Quenched free energy of a disordered antiferromagnetic Ising chain in a field

Ising spins ± sit on an infinite chain. A step adds a spin, with weight x if it differs from the last one, times u if it is +. Steps are independently of type A with u = 4 or B with u = 1, equally likely, and x = 2 throughout. Bound γ = lim ⟨ln Z⟩/N = −βf per step.

Bounds are rounded outwards (lower ones down, upper ones up), and the gaps between them come from the printed numbers.

The state is the last spin, + or −. From the old state (row) to the new (column), the transfer matrices are A = [4 2; 8 1] and B = [1 2; 2 1].

By Jensen, averaging Z itself bounds γ from above: (1/2)A + (1/2)B = [5 4; 10 2]/2 has the characteristic polynomial 2λ² − 7λ − 15 and top eigenvalue 5, so γ ≤ 1.6095. Multiplying each type's matrix by some c > 0 only adds ⟨ln c⟩ to γ, but can improve this annealed bound (Morita). Annealing shifts the types' frequencies to 0.685 and 0.315, and c = (3, 7) counters that. It gives [19 20; 38 10]/2, with eigenvalue (29 + √3121)/4 ≈ 21.2165, and subtracting (1/2) ln 3 + (1/2) ln 7 leaves γ ≤ 1.5326. Such weights on runs of 2, 3 and 4 steps give 1.531833, 1.5317875 and 1.5317838. From below, ln Z is convex in the entries' logarithms, so each entry may be replaced by its geometric mean: [2 2; 4 1] has eigenvalue 4.3723, and γ ≥ 1.4752.

End the product of matrices with the column e = (1, 1), which doesn't change γ. A step M after the k steps W multiplies Z by a weighted mean of the ratios of WMe's components to We's, whatever came earlier. So the mean logarithms of the least and greatest ratio bound γ.
k = 0: Ae = (6, 9): 6 to 9; Be = (3, 3): 3. So (1/2) ln 6 + (1/2) ln 3 ≤ γ ≤ (1/2) ln 9 + (1/2) ln 3, or 1.445 ≤ γ ≤ 1.648.
k = 1: AAe = (42, 57): 19/3 to 7; ABe = (18, 27): 3; BAe = (24, 21): 7 to 8; BBe = (9, 9): 3. So (1/4) ln(19/3) + (1/2) ln 3 + (1/4) ln 7 ≤ γ ≤ (1/4) ln 7 + (1/2) ln 3 + (1/4) ln 8, or 1.497 ≤ γ ≤ 1.556.
k = 2: AAAe = (282, 393): 47/7 to 131/19; AABe = (126, 171): 3; ABAe = (138, 213): 23/3 to 71/9; ABBe = (54, 81): 3; BAAe = (156, 141): 13/2 to 47/7; BABe = (72, 63): 3; BBAe = (66, 69): 22/3 to 23/3; BBBe = (27, 27): 3. So 1.524 ≤ γ ≤ 1.542.
k = 3: AAAAe = (1914, 2649): 883/131 to 319/47; AAABe = (846, 1179): 3; AABAe = (978, 1317): 439/57 to 163/21; AABBe = (378, 513): 3; ABAAe = (906, 1389): 463/71 to 151/23; ABABe = (414, 639): 3; ABBAe = (402, 597): 199/27 to 67/9; ABBBe = (162, 243): 3; BAAAe = (1068, 957): 319/47 to 89/13; BAABe = (468, 423): 3; BABAe = (564, 489): 163/21 to 47/6; BABBe = (216, 189): 3; BBAAe = (438, 453): 151/23 to 73/11; BBABe = (198, 207): 3; BBBAe = (204, 201): 67/9 to 68/9; BBBBe = (81, 81): 3. So 1.5290 ≤ γ ≤ 1.5338.

Gaps are relative to the plain annealed bound's excess over the last row's midpoint, 0.0777.
k | sequences | γ ≥ | γ ≤ | gap | time
3 | 16 | 1.5290 | 1.5338 | 6.2% | 0.01 s
4 | 32 | 1.5312 | 1.5326 | 1.8% | 0.03 s
5 | 64 | 1.53156 | 1.53194 | 0.49% | <0.01 s
6 | 128 | 1.53173 | 1.53185 | 0.15% | <0.01 s
7 | 256 | 1.531765 | 1.531796 | 0.040% | <0.01 s
8 | 512 | 1.5317799 | 1.5317885 | 0.011% | <0.01 s
10 | 2,048 | 1.53178316 | 1.53178385 | 0.00089% | 0.02 s

The periodic chain AB = [8 10; 10 17] grows at 1.5778 per step, above γ. Long pure stretches, with eigenvalues (5 + √73)/2 and 3, give 1.5057, below γ.